Contact forces on a line: energy bounds for AABBC with masses 1 : 4 : 2

Particles on a continuous line, at zero total momentum, have H = Σpᵢ²/2mᵢ − Σgᵢⱼ δ(xᵢ − xⱼ), with ħ = 1, masses m_A = 1, m_B = 4 and m_C = 2, and couplings g_AA = 1, g_AB = 3, g_AC = 1, g_BB = 0 and g_BC = 1. Like particles are bosons. Bound the bottom E of the spectrum of AABBC, and test its stability.

Bounds given as decimals are rounded outwards (lower ones down, upper ones up), and decimal values of ε down. Percentages come from the printed numbers.

Pairs. If the kinetic energy is shared out as Σaᵢⱼpᵢⱼ², with pᵢⱼ conjugate to xᵢ − xⱼ, each attractive pair contributes at least −g²/4a. With μ the reduced mass, the naive a = 1/(8μ) drops the pairs' overall motion, and Hall and Post's a = (mᵢ + mⱼ)/(2μΣm) does not. Their optimized version also mixes spectators' momenta into each pᵢⱼ (particles are numbered alphabetically). Percentages are gaps to the best upper bound, relative to its size.
The attractive pairs AA, AB, AC and BC get a = (1/4, 5/32, 3/16, 3/32) and E ≥ −1 + 4 × (−72/5) + 2 × (−4/3) + 2 × (−8/3) = −333/5 (145%), or a = (1/6, 25/96, 3/16, 3/16) and E ≥ −3/2 + 4 × (−216/25) + 2 × (−4/3) + 2 × (−4/3) ≥ −41.40 (52%). With p₁₂ = (p₁ − p₂)/2, p₁₃ = (p₁ − p₃)/2 − (41/182)p₂ − (3/26)p₄ − (5/26)p₅, p₁₅ = (p₁ − p₅)/2 + (1/24)p₂ + (1/16)(p₃ + p₄) and p₃₅ = (p₃ − p₅)/2 + (53/218)(p₁ + p₂) + (39/218)p₄, the shares can be a = (0.1472, 0.3741, 0.1560, 0.1375), rounded down, and E ≥ −32.60 (20%).

Orderings. Cut space into the orderings of the particles, and split each contact's g into shares y and y′ for the two orderings that meet there. In one ordering, give the particles numbers u that step up by y from left to right. Completing the squares |∂ᵢΨ + 2mᵢuᵢΨ|², with Σmu shifted to 0, absorbs those shares and leaves the energy ε = −2[Σmu² − (Σmu)²/Σm], so E ≥ min ε. One choice is y = g/2. Another is Barta's, 2mᵢuᵢ = −∂ᵢ ln ψ for ψ = exp(−Σκᵢⱼ|xᵢ − xⱼ|) with κ = μg, and then ε is ψ's local energy. Mirror images are counted together.
Here κ = 1/2 (AA), 12/5 (AB), 2/3 (AC), 0 (BB) and 4/3 (BC).
ordering | ε for y = g/2 | 2mu from ψ | its ε
AABBC | −299/24 | −179/30, −149/30, 52/15, 52/15, 4 | −1337/36
AABCB | −169/8 | −179/30, −149/30, 52/15, 4/3, 92/15 | −2207/60
AACBB | −131/24 | −179/30, −149/30, −4/3, 92/15, 92/15 | −2399/60
ABABC | −419/6 | −179/30, −4/3, −1/6, 52/15, 4 | −23.54
ABACB | −127/3 | −179/30, −4/3, −1/6, 4/3, 92/15 | −1391/60
ABBAC | −67/3 | −179/30, −4/3, −4/3, 139/30, 4 | −32.98
ABBCA | −179/24 | −179/30, −4/3, −4/3, 8/3, 179/30 | −37.83
ABCAB | −313/8 | −179/30, −4/3, 0, 7/6, 92/15 | −23.41
ABCBA | −20 | −179/30, −4/3, 0, 4/3, 179/30 | −36.05
ACABB | −67/3 | −179/30, −8/3, −109/30, 92/15, 92/15 | −427/12
ACBAB | −1379/24 | −179/30, −8/3, 4/3, 7/6, 92/15 | −1511/60
BAABC | −529/8 | −92/15, −7/6, −1/6, 52/15, 4 | −10.90
BAACB | −947/24 | −92/15, −7/6, −1/6, 4/3, 92/15 | −10.55
BABAC | −259/3 | −92/15, −7/6, −4/3, 139/30, 4 | −20.34
BACAB | −65 | −92/15, −7/6, 0, 7/6, 92/15 | −10.77
BBAAC | −611/24 | −92/15, −92/15, 109/30, 139/30, 4 | −30.74
Halving is limited by BABAC, where u = (0, 3/2, 3, 9/2, 5) and E ≥ −2[217/2 − 28²/12] = −259/3 (217%). Barta's choice is limited by AACBB, and gives E ≥ −2399/60 (47%).

Best shares. Maximizing min ε, with y + y′ ≥ g at each contact, is a convex problem, whose solution is rounded here. The last column compares its multipliers with the orderings' probabilities in the best one-term trial state, each rounded so that they add up to 1.
ordering | y | ε | probability
AABBC | 0.5, 2.46, 0, 0.56 | −27.80 | 0.103 / 0.089
AABCB | 0.5, 2.28, 0.16, 0.44 | −27.93 | 0.060 / 0.051
AACBB | 0.5, 1.84, 0.84, 0 | −27.94 | 0.047 / 0.038
ABABC | 2.24, 0.54, 0.73, 0.46 | −27.70 | 0.095 / 0.103
ABACB | 2.11, 0.72, 0.41, 0.54 | −27.86 | 0.053 / 0.059
ABBAC | 2.41, 0, 2.27, −0.95 | −27.85 | 0.114 / 0.105
ABBCA | 2.47, 0, 0.7, 1.95 | −27.80 | 0.101 / 0.087
ABCAB | 2.15, 0.36, 0.59, 0.73 | −27.66 | 0.054 / 0.061
ABCBA | 2.27, 0.3, 0.3, 2.27 | −27.86 | 0.049 / 0.044
ACABB | 1.82, −0.84, 2.26, 0 | −27.69 | 0.053 / 0.044
ACBAB | 1.91, 0.64, 0.74, 0.53 | −27.99 | 0.060 / 0.060
BAABC | 0.76, 0.5, 0.96, 0.4 | −27.80 | 0.050 / 0.071
BAACB | 0.89, 0.5, 0.55, 0.6 | −27.73 | 0.027 / 0.041
BABAC | 0.59, 0.72, 2.04, −0.91 | −27.74 | 0.064 / 0.073
BACAB | 0.85, 0.45, 0.45, 0.85 | −27.85 | 0.014 / 0.021
BBAAC | 0, 2.28, 0.5, −0.82 | −27.78 | 0.056 / 0.053
So E ≥ −27.99, and with six decimals in y, E ≥ −27.81 (2.2%, 0.1 s).

Upper bounds. The state exp(−Σ c × gap between neighbours) is continuous if each rate c depends only on the two groups that the gap separates, and an ordering then has weight Π1/c, as does its mirror image.
Barta's ψ has c = 179/30 (A|ABBC), 92/15 (B|AABC), 4 (C|AABB), 164/15 (AA|BBC), 73/10 (AB|ABC), 259/30 (AC|ABB), 184/15 (BB|AAC) and 112/15 (BC|AAB), and the weighted mean of its unrounded ε gives E ≤ −25.69. Rates (5.4, 7.8, 4.5, 10, 8.7, 8.7, 12, 8.9) give −26.92, and a sum of six such terms gives −27.20 (7.7 s).

Result. The same method bounds the fragments, whose energies are the break-up thresholds. For the whole cluster, −27.81 ≤ E ≤ −27.20. The thresholds obey E(AABB) ≥ −21.41, E(ABBC) ≥ −12.84, E(AABC) ≥ −12.18 and E(AAB) + E(BC) ≥ −9.35, and the rest are no lower than the last, so AABBC is stable by at least 5.7.